The monomer–dimer gas on a three-dimensional net with coordination 5 and 8

The infinite net has sites A, B and C in each cell (r₁,r₂,r₃). The bonds are A–A(0,0,1), A–A(0,1,1), A–B, A–B(0,−1,0), A–C, A–C(0,−1,0), B–B(0,0,1), B–C(−1,0,0), C–C(0,0,1) and their translates, where a bare letter means cell 0. Dimers cover bonds, no two sharing a site, with activity z = 2. Bound the pressure p = lim (ln Z)/N per site.

Bounds are rounded outwards (lower ones down, upper ones up), and the gaps between them come from the printed numbers.

By Heilmann–Lieb the matching polynomial's roots are real, with squares x ≤ 4(8 − 1) = 28. So p is the mean of g(x) = ½ ln(1 + 2x), whose derivatives alternate in sign. By Godsil, ⟨xᵏ⟩ counts closed walks of length 2k on the tree of self-avoiding paths.

From A, the paths of 1, 2, … steps number 8, 44, 224, 1112, 5620, and the closed walks of 2, 4, … steps 8, 8² + 4×7 + 4×4 = 108, 8³ + 2×8×44 + 4×7² + 4×4² + 224 = 1700, then 28876 and 513572.
From B or C, the paths of 1, 2, … steps number 5, 26, 146, 760, 3876, and the closed walks of 2, 4, … steps 5, 5² + 2×7 + 3×4 = 51, 5³ + 2×5×26 + 2×7² + 3×4² + 146 = 677, then 10335 and 171493.
With 13 rings of 4 bonds per cell, the mean first departs from that on the tree of all non-reversing paths at k = 4: 16550 − 8×13/3 = 49546/3.

For k = 0, 1, …, the moments mₖ = ⟨xᵏ⟩ begin 1, 6, 70, 1018, 49546/3, 856558/3, 5141354, 285631574/3. The means of (28 − x)xᵏ begin 22, 98, 942, 35966/3, 176910, 8559562/3.

A Gauss, Radau or Lobatto rule replaces the spectrum by a few weighted nodes with the same moments up to order K, fixing none, one or both ends of x's range as nodes. The others are the roots of a polynomial that is orthogonal under the weight which vanishes at those ends. The rule integrates a Hermite interpolant of g, whose remainder has one sign, so rules with a node at 0 give lower bounds and the others upper bounds.
K = 1: Lobatto gives (11/14) g(0) + (3/14) g(28), so p ≥ 0.433.
   Gauss gives g(6), so p ≤ 1.283.
K = 2: Radau gives (17/35) g(0) + (18/35) g(35/3), so p ≥ 0.820.
   Radau gives (242/259) g(49/11) + (17/259) g(28) ≈ 1.0715 + 0.1327, so p ≤ 1.205.
K = 3: Lobatto gives 0.4216 g(0) + 0.5545 g(471/49) + (151/6307) g(28) ≈ 0 + 0.834 + 0.048, so p ≥ 0.882.
   Gauss, from the roots of 17x² − 299x + 604, gives 0.7161 g(2.328) + 0.28393 g(15.260) ≈ 0.6204 + 0.4899, so p ≤ 1.111.
K = 4: Radau, from the roots of 453x² − 10437x + 44906, gives 0.3116 g(0) + 0.5107 g(5.725) + 0.1777 g(17.31) ≈ 0 + 0.644 + 0.317, so p ≥ 0.961.
   Radau, from the roots of 2085x² − 32144x + 53911, gives 0.6585 g(1.915) + 0.3326 g(13.50) + 0.008874 g(28) ≈ 0.519 + 0.554 + 0.018, so p ≤ 1.091.
K = 5: Lobatto, from the roots of 12441x² − 261513x + 991778, gives 0.28485 g(0) + 0.49779 g(4.965) + 0.21413 g(16.05) + 0.0032311 g(28) ≈ 0 + 0.5952 + 0.3747 + 0.0065, so p ≥ 0.976.
   Gauss, from the roots of 20991x³ − 596943x² + 4073870x − 4026048, gives 0.52156 g(1.1857) + 0.35556 g(8.7366) + 0.12288 g(18.516) ≈ 0.317 + 0.518 + 0.224, so p ≤ 1.059.

Gaps are relative to the last row's midpoint, p ≈ 1.03, and K = 9 is skipped.
K | p ≥ | p ≤ | gap/p
6 | 1.001 | 1.053 | 5.0%
7 | 1.006 | 1.040 | 3.3%
8 | 1.015 | 1.038 | 2.2%
10 | 1.0210 | 1.0309 | 0.96%
These rules and 10 exact moments took 2 s. The Mayer series begins 6 − 70 + 4072/3 − 99092/3 ≈ −31737, with growing terms. At K = 8, knowing only x ≤ 56 gives p ≤ 1.039, and having no ceiling p ≤ 1.040, which multiply the gap by 1.0 and 1.1.

The covered share of the sites is ρ = ⟨zx/(1 + zx)⟩. Its derivatives in x alternate too, and the rules without the top node are Padé approximants. These are the first few.
ρ ≤ 6z/(1 + 6z) ≤ 0.9231
ρ ≥ 18z/(3 + 35z) ≥ 0.4931
ρ ≤ (102z + 604z²)/(17 + 299z + 604z²) ≤ 0.8645
ρ ≥ (2718z + 30912z²)/(453 + 10437z + 44906z²) ≥ 0.6423
ρ ≤ (125946z + 2112288z² + 4026048z³)/(20991 + 596943z + 4073870z² + 4026048z³) ≤ 0.8229
K = 10 gives 0.745 ≤ ρ ≤ 0.779. The Bethe approximation, which ignores rings, gives p ≈ 1.0238, and that is not excluded by the bounds.